Testing a bound from the variance for a linear rotor in an axial field

(a) A linear rotor has H = L² + V with V = −2 cos²θ − 4 cos³θ, in units of its rotational constant. E₀ is its lowest energy. The ground state has no node, so work among functions of θ alone. Here ∇²ψ = ψ″ + ψ′ cot θ, with weight sin θ. With c = cos θ ∈ [−1, 1], V = −4c³ − 2c². The state ψ = 1 + c has mean energy η and variance σ². Let C = η − σ²/2, which is Temple's formula with the free problem's first spacing. Prove or refute the claim E₀ ≥ C.
(b) As in (a), with V = −2 cos²θ − 16 cos³θ (which becomes −16c³ − 2c²).

Bounds are rounded outwards (lower ones down, upper ones up), energy variances are rounded up, and in the proof C is rounded towards E₀. Gaps and percentages come from the rounded numbers as printed.

(a) For ψ = 1 + c, (H + 2)ψ = −4c⁴ − 6c³ − 2c² + 4c + 2. Averaging over the normalized measure, ⟨cⁿ⁺²⟩/⟨cⁿ⟩ = (n + 1)/(n + 3) and odd moments vanish, so ⟨c²⟩ = 1/3, ⟨c⁴⟩ = 1/5, ⟨c⁶⟩ = 1/7 and ⟨c⁸⟩ = 1/9. Then
  ‖ψ‖² = ⟨c² + 2c + 1⟩ = 1/3 + 1 = 4/3
  (ψ, (H + 2)ψ) = ⟨−4c⁵ − 10c⁴ − 8c³ + 2c² + 6c + 2⟩ = −2 + 2/3 + 2 = 2/3
  ‖(H + 2)ψ‖² = ⟨16c⁸ + 48c⁷ + 52c⁶ − 8c⁵ − 60c⁴ − 40c³ + 8c² + 16c + 4⟩ = 16/9 + 52/7 − 12 + 8/3 + 4 = 244/63
so η = −2 + (2/3)/(4/3) = −3/2 and σ² = (244/63)/(4/3) − (1/2)² = 223/84. So C = −3/2 − (223/84)/2 = −475/168 < −2.82. Temple's inequality would need a proof that the rest of the spectrum in this sector lies above −3/2 + 2 = 1/2.

For real W(θ), integrating ‖ψ′ + Wψ‖² by parts gives H = A†A + U, with A = d/dθ + W and U = V + div W − W², where div W = W′ + W cot θ. As A†A ≥ 0, E₀ ≥ inf U, and a number lies under U if the difference can be written with no negative term. With W = ac sin θ, U = a²c⁴ − 4c³ + (−a² + 3a − 2)c² − a, and inf U is largest near a = 1.93. For W = 2c sin θ,
  div W = 6c² − 2 and W² = 4c² − 4c⁴
  U = 4c⁴ − 4c³ − 2
  U + 155/64 = 4c⁴ − 4c³ + 27/64 = (c − 3/4)²[4(c + 1/4)² + 1/2] ≥ 0
so E₀ ≥ −155/64 > −2.43. That exceeds C, so the claim is true here.

Upper bound. The mean energy of any trial state is at least E₀. Take ψ = 1 + c, so that ψ′ = −sin θ. Averaging over the normalized measure, ⟨cⁿ⁺²⟩/⟨cⁿ⟩ = (n + 1)/(n + 3) and odd moments vanish, so ⟨c²⟩ = 1/3 and ⟨c⁴⟩ = 1/5. Then
  norm = ⟨c² + 2c + 1⟩ = 1/3 + 1 = 4/3
  kinetic = ⟨−c² + 1⟩ = −1/3 + 1 = 2/3
  potential = ⟨−4c⁵ − 10c⁴ − 8c³ − 2c²⟩ = −2 − 2/3 = −8/3
and E₀ ≤ (2/3 − 8/3)/(4/3) = −3/2 = −1.5.

A more flexible state does better. Take ψ = 1 + 2c + 2c², so that ψ′ = (−4c − 2) sin θ. With ⟨c⁶⟩ = 1/7 as well,
  norm = ⟨4c⁴ + 8c³ + 8c² + 4c + 1⟩ = 4/5 + 8/3 + 1 = 67/15
  kinetic = ⟨−16c⁴ − 16c³ + 12c² + 16c + 4⟩ = −16/5 + 4 + 4 = 24/5
  potential = ⟨−16c⁷ − 40c⁶ − 48c⁵ − 32c⁴ − 12c³ − 2c²⟩ = −40/7 − 32/5 − 2/3 = −1342/105
and E₀ ≤ (24/5 − 1342/105)/(67/15) = −838/469 < −1.78.

So −2.43 ≤ E₀ ≤ −1.78, a gap of 16% of the zero-point energy (4.06). Numerically (uncertified) E₀ ≈ −1.937. On the same scale the lower bound misses it by 12%, and the upper bounds −1.50 and −1.78 by 11% and 3.9%. C ≈ −2.827 lies below the numerical E₀ by 22% of that scale. The next level in this sector is near 1.26, against η ≈ −1.50.

(b) For ψ = 1 + c, (H + 5)ψ = −16c⁴ − 18c³ − 2c² + 7c + 5. Averaging over the normalized measure, ⟨cⁿ⁺²⟩/⟨cⁿ⟩ = (n + 1)/(n + 3) and odd moments vanish, so ⟨c²⟩ = 1/3, ⟨c⁴⟩ = 1/5, ⟨c⁶⟩ = 1/7 and ⟨c⁸⟩ = 1/9. Then
  ‖ψ‖² = ⟨c² + 2c + 1⟩ = 1/3 + 1 = 4/3
  (ψ, (H + 5)ψ) = ⟨−16c⁵ − 34c⁴ − 20c³ + 5c² + 12c + 5⟩ = −34/5 + 5/3 + 5 = −2/15
  ‖(H + 5)ψ‖² = ⟨256c⁸ + 576c⁷ + 388c⁶ − 152c⁵ − 408c⁴ − 208c³ + 29c² + 70c + 25⟩ = 256/9 + 388/7 − 408/5 + 29/3 + 25 = 11636/315
so η = −5 + (−2/15)/(4/3) = −51/10 and σ² = (11636/315)/(4/3) − (1/10)² < 27.7. Exactly, σ² = 58159/2100, so C = −51/10 − (58159/2100)/2 = −79579/4200 < −18.94. Temple's inequality would need a proof that the rest of the spectrum in this sector lies above −51/10 + 2 = −31/10.

With W = ac sin θ, U = a²c⁴ − 16c³ + (−a² + 3a − 2)c² − a, and inf U is largest near a = 4.25. For W = 4c sin θ,
  div W = 12c² − 4 and W² = 16c² − 16c⁴
  U = 16c⁴ − 16c³ − 6c² − 4
  U + 81/8 = 16c⁴ − 16c³ − 6c² + 49/8 = 16(c² − c/2 − 5/12)² + (10/3)(c − 1)² + 1/72 ≥ 0
so E₀ ≥ −81/8 > −10.13. That exceeds C, so the claim is true here.

Upper bound. Take ψ = 1 + 2c, so that ψ′ = −2 sin θ. Averaging over the normalized measure, ⟨cⁿ⁺²⟩/⟨cⁿ⟩ = (n + 1)/(n + 3) and odd moments vanish, so ⟨c²⟩ = 1/3 and ⟨c⁴⟩ = 1/5. Then
  norm = ⟨4c² + 4c + 1⟩ = 4/3 + 1 = 7/3
  kinetic = ⟨−4c² + 4⟩ = −4/3 + 4 = 8/3
  potential = ⟨−64c⁵ − 72c⁴ − 24c³ − 2c²⟩ = −72/5 − 2/3 = −226/15
and E₀ ≤ (8/3 − 226/15)/(7/3) = −186/35 < −5.31.

A more flexible state does better. Take ψ = 1 + 10c + 11c², so that ψ′ = (−22c − 10) sin θ. With ⟨c⁶⟩ = 1/7 as well,
  norm = ⟨121c⁴ + 220c³ + 122c² + 20c + 1⟩ = 121/5 + 122/3 + 1 = 988/15
  kinetic = ⟨−484c⁴ − 440c³ + 384c² + 440c + 100⟩ = −484/5 + 128 + 100 = 656/5
  potential = ⟨−1936c⁷ − 3762c⁶ − 2392c⁵ − 564c⁴ − 56c³ − 2c²⟩ = −3762/7 − 564/5 − 2/3 = −68344/105
and E₀ ≤ (656/5 − 68344/105)/(988/15) = −718/91 < −7.89.

So −10.13 ≤ E₀ ≤ −7.89, a gap of 26% of the zero-point energy (8.61). Numerically (uncertified) E₀ ≈ −9.389. On the same scale the lower bound misses it by 8.6%, and the upper bounds −5.31 and −7.89 by 47% and 17%. C ≈ −18.947 lies below the numerical E₀ by 111% of that scale. The next level in this sector is near 1.17, against η ≈ −5.10.